Power iteration with two-sided bounds for Rydberg atoms with blockade on an open chain of four sites

The bonds ⟨ij⟩ are 1–2, 2–3, 3–4. Each atom is 0 or 1 (excited, at energy δ), and bonded atoms are never both excited. Each allowed flip has amplitude −g. Enclose the lowest eigenvalue E₀ for
  (a) g = 1; δ = −1 on sites 1, 4 and −6 elsewhere
  (b) g = 1; δ = 0

Bounds are rounded outwards (lower ones down, upper ones up). Percentages come from the rounded numbers as printed.

(a) No off-diagonal element is positive, so by Perron–Frobenius some ground state is nonnegative and has every symmetry. Up to the site permutation (1 4)(2 3), the amplitudes (with their weights) are ψ₁ on 0000 (1), ψ₂ on 1000 (2), ψ₃ on 0100 (2), ψ₄ on 1010 (2), ψ₅ on 1001 (1). The weight w counts the configurations that share an amplitude. H is symmetric for the squared norm Σ wψ², and ⟨H⟩ = Σ wψ(Hψ)/Σ wψ². On the amplitudes, H acts as
  (Hψ)₁ = −2ψ₂ − 2ψ₃
  (Hψ)₂ = −ψ₁ − ψ₂ − ψ₄ − ψ₅
  (Hψ)₃ = −ψ₁ − 6ψ₃ − ψ₄
  (Hψ)₄ = −ψ₂ − ψ₃ − 7ψ₄
  (Hψ)₅ = −2ψ₂ − 2ψ₅

For any positive ψ, E₀ lies between the least and the greatest ratio Hψ/ψ (Collatz–Wielandt), taken entry by entry. A well-chosen constant minus H amplifies the ground state. Apply −2 − H repeatedly, removing common factors. Each row gives valid bounds, rounded outwards, with the first entry that sets each, and the best are kept:
ψ | Hψ | least ratio | greatest ratio
(1, 1, 1, 1, 1) | (−4, −4, −8, −9, −4) | −9.0000 (ψ₄) | −4.0000 (ψ₁)
(2, 2, 6, 7, 2) | (−16, −13, −45, −57, −8) | −8.1429 (ψ₄) | −4.0000 (ψ₅)
(12, 9, 33, 43, 4) | (−84, −68, −253, −343, −26) | −7.9768 (ψ₄) | −6.5000 (ψ₅)
(60, 50, 187, 257, 18) | (−474, −385, −1439, −2036, −136) | −7.9222 (ψ₄) | −7.5555 (ψ₅)
The last ψ has ⟨H⟩ = −1654078/210960 ≤ −7.8407.

Hence −7.9222 ≤ E₀ ≤ −7.8407, a gap of 9.7% of the trial energy's depth below the best unsymmetrized configuration (at −7). Numerically (uncertified) E₀ ≈ −7.8455, so the lower bound has 94% of the slack.

(b) Now
  (Hψ)₁ = −2ψ₂ − 2ψ₃
  (Hψ)₂ = −ψ₁ − ψ₄ − ψ₅
  (Hψ)₃ = −ψ₁ − ψ₄
  (Hψ)₄ = −ψ₂ − ψ₃
  (Hψ)₅ = −2ψ₂

Apply 1 − H repeatedly:
ψ | Hψ | least ratio | greatest ratio
(1, 1, 1, 1, 1) | (−4, −3, −2, −2, −2) | −4.0000 (ψ₁) | −2.0000 (ψ₃)
(5, 4, 3, 3, 3) | (−14, −11, −8, −7, −8) | −2.8000 (ψ₁) | −2.3333 (ψ₄)
(19, 15, 11, 10, 11) | (−52, −40, −29, −26, −30) | −2.7369 (ψ₁) | −2.6000 (ψ₄)
(71, 55, 40, 36, 41) | (−190, −148, −107, −95, −110) | −2.6910 (ψ₂) | −2.6388 (ψ₄)
(261, 203, 147, 131, 151) | (−700, −543, −392, −350, −406) | −2.6888 (ψ₅) | −2.6666 (ψ₃)
The last ψ has ⟨H⟩ = −671412/250880 ≤ −2.6762.

Hence −2.6888 ≤ E₀ ≤ −2.6762, a gap of 0.47% of the trial energy's depth below the best unsymmetrized configuration (at 0). Numerically E₀ ≈ −2.67624, so the lower bound has over 99% of the slack.